Stability against breakup of charges (+3, +1, −1, −1, −2) of masses (1, 1, 1, 1, 1)

Five point charges move in continuous three-dimensional space, with H = Σ pᵢ²/2mᵢ + Σᵢ<ⱼ qᵢqⱼ/rᵢⱼ and ħ = 1. Particles 1 to 5 have charges +3, +1, −1, −1, −2 and masses 1, 1, 1, 1, 1. E is the bottom of the spectrum, at zero total momentum, with identical particles symmetric in space. Labels such as 13 name groups of particles. Is there a bound state, and by how much?

All bounds are rounded outwards (lower ones down, upper ones up), with T and the required −V rounded up. Percentages come from the printed numbers and, except the first trial function's, are rounded down.

By the HVZ theorem the continuum starts at the lowest breakup into two fragments. A trial energy proves binding only against lower bounds on those. A fragment with no attraction counts as 0, and a pair with attraction −g/r and ν = 1/mᵢ + 1/mⱼ has −g²/(2ν). Triples are bounded below by a verified local energy (Barta) or by their pairs, and quadruples by a splitting into triples. Upper bounds come from Gaussians or from their own breakups. Rounded outwards:
13, 14: g = 3, ν = 2, energy −2.25
15: g = 6, ν = 2, energy −9
23, 24: g = 1, ν = 2, energy −0.25
25: g = 2, ν = 2, energy −1
123, 124: [−2.2533, −2.2500], not shown to be below its pair 13
125: [−9.0109, −9.0000], not shown to be below its pair 15
134: [−3.7408, −3.7350], at least 66% below its pair 13
135, 145: [−9.4096, −9.3903], at least 4.3% below its pair 15
234: [−0.2638, −0.2620], at least 4.8% below its pair 23
235, 245: [−1.0014, −1.0000], not shown to be below its pair 25
1234: [−3.7524, −3.7350]
1235, 1245: [−9.4572, −9.3904]
1345: [−9.5104, −9.4091]
2345: [−1.0018, −1.0000]

The breakups, up to symmetry, are:
fragments | their charges | energy
135 + 24 | 0, 0 | [−9.6596, −9.6403]
1345 + 2 | −1, +1 | [−9.5104, −9.4091]
1235 + 4 | +1, −1 | [−9.4572, −9.3904]
234 + 15 | −1, +1 | [−9.2638, −9.2620]
125 + 34 | +2, −2 | [−9.0109, −9.0000]
134 + 25 | +1, −1 | [−4.7408, −4.7350]
1234 + 5 | +2, −2 | [−3.7524, −3.7350]
235 + 14 | −2, +2 | [−3.2514, −3.2500]
123 + 45 | +3, −3 | [−2.2533, −2.2500]
2345 + 1 | −3, +3 | [−1.0018, −1.0000]
345 + 12 | −4, +4 | 0
The lowest is 135 + 24.

A first trial function is exp(−Σ aᵢⱼrᵢⱼ²), with a₁₃ = a₁₄ = 0.036, a₁₅ = 2.5, a₂₃ = a₂₄ = 0.030, a₂₅ = 0.0071 and the rest zero. Its kinetic energy is (3/2)Σaν ≈ (3/2)(2 × 0.036 × 2 + 2.5 × 2 + 2 × 0.030 × 2 + 0.0071 × 2) ≈ 7.92. Each ⟨1/r⟩ is √(8/(πΩ)), where Ω is the pair's resistance in a network of conductances aᵢⱼ: Ω₁₂ = 25.12, Ω₁₃ = Ω₁₄ = 20.34, Ω₁₅ = 0.3991, Ω₂₃ = Ω₂₄ = 22.63, Ω₂₅ = 25.38, Ω₃₄ = 30.30, Ω₃₅ = Ω₄₅ = 20.68. The potential energy is 3 × 0.3184 − 6 × 0.3538 − 6 × 2.526 − 2 × 0.3354 − 2 × 0.3168 + 0.2899 + 4 × 0.3509 ≈ −15.93. The total, about −8.01, is 17% short of −9.6596.

Sums of such Gaussians, symmetrized and with every aᵢⱼ locally optimized as a random search adds terms, under a growing cap on their widths, give in ball arithmetic the upper bounds U. Margins are relative, and rounded down.
Gaussians | U | margin below −9.6596 | below −9.6403 (no proof) | seconds
1 | −8.13 | −15.9% | −15.7% | 0.03
4 | −9.49 | −1.76% | −1.56% | 0.1
12 | −9.61 | −0.514% | −0.315% | 0.6
35 | −9.6566 | −0.0311% | 0.169% | 1.7
100 | −9.6683 | 0.0900% | 0.290% | 4.8
300 | −9.6707 | 0.114% | 0.315% | 25

U first passes −9.6596 with 100 Gaussians. The system is bound, by at least 0.0111. A separate splitting of H into triples gives E ≥ −10.014, so the binding energy is at most 0.374.

In the last trial state (⟨1/r⟩ is rounded so as to raise the energy, and ⟨r⟩ is uncertified):
pairs | qᵢqⱼ | ⟨1/r⟩ | ⟨r⟩ | ⟨r⟩ of the pair alone
12 | +3 | 0.30238 | 4.36 | –
13, 14 | −3 | 0.58315 | 3.00 | 1.00
15 | −6 | 2.9676 | 0.508 | 0.500
23, 24 | −1 | 0.40516 | 3.74 | 3.00
25 | −2 | 0.30541 | 4.36 | 1.50
34 | +1 | 0.30905 | 4.34 | –
35, 45 | +2 | 0.54208 | 3.03 | –
Its potential energy is thus V ≤ −19.341, and its kinetic energy is found to be T ≤ 4.6018/m₁ + 0.13571/m₂ + 0.24120/m₃ + 0.24120/m₄ + 4.4509/m₅. For other masses the same state, best dilated, gives E ≤ −V²/(4T). That proves binding if it's below each breakup whose fragments don't have opposite charges, since a 1/r tail binds any that do. For a fragment of three or more, lighter particles keep the lower bound, and ones f times as heavy at worst multiply it by f. For example:
change | T | E ≤ | those breakups ≥ | verdict
m₁ × 0.8 | 10.822 | −8.641 | −9.660 (135 + 24) | undecided
m₁ × 1.25 | 8.7505 | −10.687 | −12.012 (135 + 24) | undecided
m₂ × 0.8 | 9.7048 | −9.636 | −9.632 (135 + 24) | bound
m₂ × 1.25 | 9.6437 | −9.697 | −9.688 (135 + 24) | bound
m₃ × 0.8 | 9.7312 | −9.610 | −9.660 (135 + 24) | undecided
m₃ × 1.25 | 9.6226 | −9.718 | −12.012 (135 + 24) | undecided
m₅ × 0.8 | 10.784 | −8.671 | −9.660 (135 + 24) | undecided
m₅ × 1.25 | 8.7807 | −10.650 | −12.012 (135 + 24) | undecided
m₃ and m₄ × 0.8 | 9.7915 | −9.550 | −9.632 (135 + 24) | undecided
m₃ and m₄ × 1.25 | 9.5744 | −9.767 | −12.040 (135 + 24) | undecided
At the original masses it's enough that −V ≥ 19.331 > √(4 × 9.6709 × 9.6596). The repulsions add up to at most 3.385 and can only raise thresholds, so they could all be 0.29% stronger.